Four electrons on a sphere

Four electrons move on a continuous sphere of radius R = 3 bohr. In units of R and ħ²/mR², and with angular momenta l, H = Σ½lᵢ² + ΣV over six pairs, with V = 3/r along the chord r. E is the lowest level of symmetry ³Pᵉ.

Bounds are rounded outwards (lower ones down, upper ones up); a tiny safety margin can shift even round values. Gaps come from the printed numbers.

Shells l = 0, 1, 2, 3, … have energies 0, 1, 3, 6, … This symmetry first occurs in the configuration s²p², and has 1, 1, 3, 1, 6, 3, 6, … multiplets at kinetic energies 2, 4, 5, 6, 8, 9, 10, … So r ≤ 2 gives E ≥ 2 + 6 × 1.5 = 11.

In Legendre polynomials 1/r = ΣPₖ and r = 4/3 − (4/5)P₁ − (4/21)P₂ − … By exchange symmetry and angular momentum J, that state and the first of some other symmetries have these numbers of pairs.
pair | J | ⟨1/r⟩ = ⟨P₀⟩ + ⟨P₁⟩ + … | ⟨r⟩ | ³Pᵉ | ¹Sᵉ | ¹Dᵉ | ³P°
s², symmetric | 0 | 1 | 4/3 | 1 | 1 | 1 | 0
sp, antisymmetric | 1 | 1 − 1/3 = 2/3 | 8/5 | 3 | 3 | 3 | 5/2
sp, symmetric | 1 | 1 + 1/3 = 4/3 | 16/15 | 1 | 1 | 1 | 1/2
p², antisymmetric | 1 | 1 + 0 − 1/5 = 4/5 | 48/35 | 1 | 0 | 0 | 3/2
p², symmetric | 0 | 1 + 0 + 2/5 = 7/5 | 44/35 | 0 | 1 | 0 | 2/3
p², symmetric | 2 | 1 + 0 + 1/25 = 26/25 | 232/175 | 0 | 0 | 1 | 5/6
For ³Pᵉ, first order is 2 + 3 × (1.00000 + 2.00000 + 1.33333 + 0.80000), so E ≤ 17.401. Bazley's V ≥ Π(ΠV⁻¹Π)⁻¹Π, with Π projecting on this configuration, puts 1/⟨r⟩ for ⟨1/r⟩, giving 2 + 3 × (0.75000 + 1.87500 + 0.93750 + 0.72917) ≈ 14.875, but the untouched levels start at 4, so only that much is proved.

Projecting V + c on all products under a kinetic cut leaves the others above cut − 6c. For example 1/(V + 1.5) ≈ 0.258 − 0.106P₁ − 0.0457P₂ − 0.0249P₃ − … Against Rayleigh–Ritz there, relative to the Coulomb shift 13.7:
cut | multiplets | c | lower | upper | gap | time
5 | 2 | 0 | 5.000 | 17.080 | 88% | 20 ms
8 | 6 | 0 | 8.000 | 16.112 | 59% | 60 ms
13 | 24 | 0 | 13.000 | 15.757 | 20% | 0.21 s
18 | 60 | 0.3 | 15.620 | 15.705 | 0.62% | 0.57 s
25 | 138 | 1.5 | 15.637 | 15.696 | 0.43% | 5.7 s (with set-up for all rows)
At the last cut c = 0 would give 15.629. Altogether 15.637 ≤ E ≤ 15.696. In the trial state's main configurations, the projected (and trial) state has weight 0.791 (0.765) in s²p², 0.115 (0.128) in sp²d, 0.055 (0.060) in p⁴, 0.016 (0.019) in p²d² and 0.009 (0.011) in spdf, and its pairs average P₁ ≈ −0.208 (−0.211), P₂ ≈ −0.083 (−0.088) and P₃ ≈ 0.008 (0.007).

The same method encloses those other symmetries' lowest levels.
symmetry | first in | first order | lowest level | against E
¹Sᵉ | s²p² | 2 + 3 × (1.00000 + 2.00000 + 1.33333 + 1.40000) ≈ 19.200 | [16.37, 16.50] | 0.674 to 0.863 above
¹Dᵉ | s²p² | 2 + 3 × (1.00000 + 2.00000 + 1.33333 + 1.04000) ≈ 18.120 | [15.947, 16.030] | 0.251 to 0.393 above
³P° | sp³ | 3 + 3 × (1.66667 + 0.66667 + 1.20000 + 0.93333 + 0.86667) ≈ 19.000 | [16.93, 17.07] | 1.234 to 1.433 above